Lowest level of a polyomino of 19 squares with free and hard walls

· A · · · · ·
· B C · · · ·
· D E F G H I
J K L M N O ·
· P Q R · · ·
· · · S · · ·

In the union of these 19 unit squares, a particle has the energy ∫|∇ψ|² + ∮αψ², so that ∂ψ/∂n + αψ = 0 on the boundary. Here α = ∞ (hard, ψ = 0) along the top of C; and α = 0 (free, or Neumann) on every other wall. Bound the lowest eigenvalue λ, in the continuum. How does λ respond to a change of one wall?

Bounds are rounded outwards (lower ones down, upper ones up). Gaps come from the printed bounds.

Along a straight run of squares, the energy per unit probability is at least the lowest level of an interval with the same length and end coefficients.

direction | runs | length | α at the ends | level ≥
along x | A, S | 1 | 0, 0 | 0
along x | BC | 2 | 0, 0 | 0
along x | DEFGHI, JKLMNO | 6 | 0, 0 | 0
along x | PQR | 3 | 0, 0 | 0
along y | ABDKP | 5 | 0, 0 | 0
along y | CELQ | 4 | 0, ∞ | 0.1542
along y | FMRS | 4 | 0, 0 | 0
along y | GN, HO | 2 | 0, 0 | 0
along y | I, J | 1 | 0, 0 | 0

No square's two runs are cheaper than A's, so slicing gives only λ ≥ 0.

From above, try a piecewise bilinear ψ with these corner values:

 ·  1  2  ·  ·  ·  ·  ·
 ·  3  0  0  ·  ·  ·  ·
 ·  7  7  9 15 17 19 19
13 11 11 13 15 17 18 19
12 13 14 15 16 17 18  ·
 · 14 14 16 16  ·  ·  ·
 ·  ·  · 16 16  ·  ·  ·

Summed over A to S, ∫|∇ψ|² = (22 + 204 + 394 + 96 + 120 + 136 + 24 + 16 + 4 + 12 + 40 + 52 + 28 + 16 + 6 + 4 + 16 + 4 + 0)/6 = 199 and ∫ψ² = (88 + 750 + 772 + 2964 + 3660 + 6148 + 9228 + 11350 + 12658 + 5406 + 5422 + 6346 + 7846 + 9514 + 11028 + 6808 + 7840 + 8932 + 9216)/36 = 10498/3. So λ ≤ 597/10498 ≤ 0.05687.

Hersch's method gives each shared edge its own number p, and adds p∫ψ² over that edge to the energy on one side and −p∫ψ² on the other, which changes nothing in total. Each square then separates into intervals with these Robin coefficients at their ends (α at walls), and λ is at least the lowest square's level. The table gives each interval's two coefficients and its ground state, with rounded constants and coordinates measured within the square, and adds up the exact levels, each rounded down.

square | x ends: ground state | y ends: ground state | level ≥
A | (0, 0): 1 | (0.041, 0): cos(0.201(1−y)) | 0.0404
B | (0, 0.608): cos(0.709x) | (−0.374, −0.041): cosh(0.679(1−y) − 0.060) | 0.5025 − 0.4617 = 0.0408
C | (−0.608, 0): cosh(0.868(1−x)) | (−0.72, ∞): sin(0.891(1−y)) | −0.7536 + 0.7944 = 0.0408
D | (0, −0.005): cosh(0.0708x) | (−0.238, 0.374): sin(0.212(1−y) + 0.52) | −0.0051 + 0.0449 = 0.0398
E | (0.005, −0.305): cosh(0.578x + 0.0086) | (−0.159, 0.72): cos(0.612y + 0.25) | −0.3343 + 0.3746 = 0.0403
F | (0.305, −0.128): cos(0.361x − 0.70) | (−0.087, 0): cosh(0.299(1−y)) | 0.1302 − 0.0896 = 0.0406
G | (0.128, −0.067): cos(0.227x − 0.51) | (−0.011, 0): cosh(0.105(1−y)) | 0.0513 − 0.0111 = 0.0402
H | (0.067, −0.041): cos(0.152x − 0.42) | (0.017, 0): cos(0.130(1−y)) | 0.0230 + 0.0169 = 0.0399
I | (0.041, 0): cos(0.201(1−x)) | (0, 0): 1 | 0.0404
J | (0, 0.041): cos(0.201x) | (0, 0): 1 | 0.0404
K | (−0.041, −0.055): cosh(0.311x − 0.13) | (−0.075, 0.238): cos(0.371y + 0.20) | −0.0969 + 0.1376 = 0.0407
L | (0.055, −0.083): cosh(0.181x + 0.31) | (−0.072, 0.159): cos(0.271y + 0.26) | −0.0329 + 0.0734 = 0.0405
M | (0.083, −0.094): cosh(0.137x + 0.70) | (−0.024, 0.087): cos(0.244y + 0.098) | −0.0189 + 0.0596 = 0.0407
N | (0.094, −0.059): cos(0.171x − 0.50) | (0, 0.011): cos(0.105y) | 0.0291 + 0.0109 = 0.0400
O | (0.059, 0): cos(0.241(1−x)) | (0, −0.017): cosh(0.131y) | 0.0578 − 0.0171 = 0.0407
P | (0, −0.032): cosh(0.180x) | (0, 0.075): cos(0.270y) | −0.0324 + 0.0731 = 0.0407
Q | (0.032, −0.06): cosh(0.174x + 0.19) | (0, 0.072): cos(0.265y) | −0.0303 + 0.0703 = 0.0400
R | (0.06, 0): cos(0.243(1−x)) | (−0.041, 0.024): cosh(0.134(1−y) + 0.18) | 0.0588 − 0.0181 = 0.0407
S | (0, 0): 1 | (0, 0.041): cos(0.201y) | 0.0404

Hence λ ≥ 0.0398, set by D. Subdividing tightens this. Each row below uses the optimal p on its grid for the lower bound, and Rayleigh–Ritz with piecewise biquadratic functions for the upper one. Graded parts grow as 1:3:5:… from both ends.

parts per side | numbers p | functions | lower | upper | gap/upper | time
1 | 25 | 100 | 0.0404 | 0.0516 | 22% | 9 ms
2 equal | 126 | 352 | 0.0442 | 0.0506 | 13% | 20 ms
4 graded | 556 | 1312 | 0.0470 | 0.0496 | 5.2% | 50 ms
8 graded | 2328 | 5056 | 0.0481 | 0.0493 | 2.4% | 0.2 s
16 graded | 9520 | 19840 | 0.04866 | 0.04907 | 0.84% | 1.1 s

With a single wall changed, the same two methods give these enclosures of λ, for six of the 18 walls.

wall | α | lower | upper
right of C | 0 → ∞ | 0.0707 | 0.0733
right of I | 0 → ∞ | 0.08961 | 0.09055
bottom of PQ | 0 → ∞ | 0.1277 | 0.1291
left of ABD | 0 → ∞ | 0.08699 | 0.08798
left of J | 0 → ∞ | 0.07349 | 0.07395
top of J | 0 → ∞ | 0.0826 | 0.0839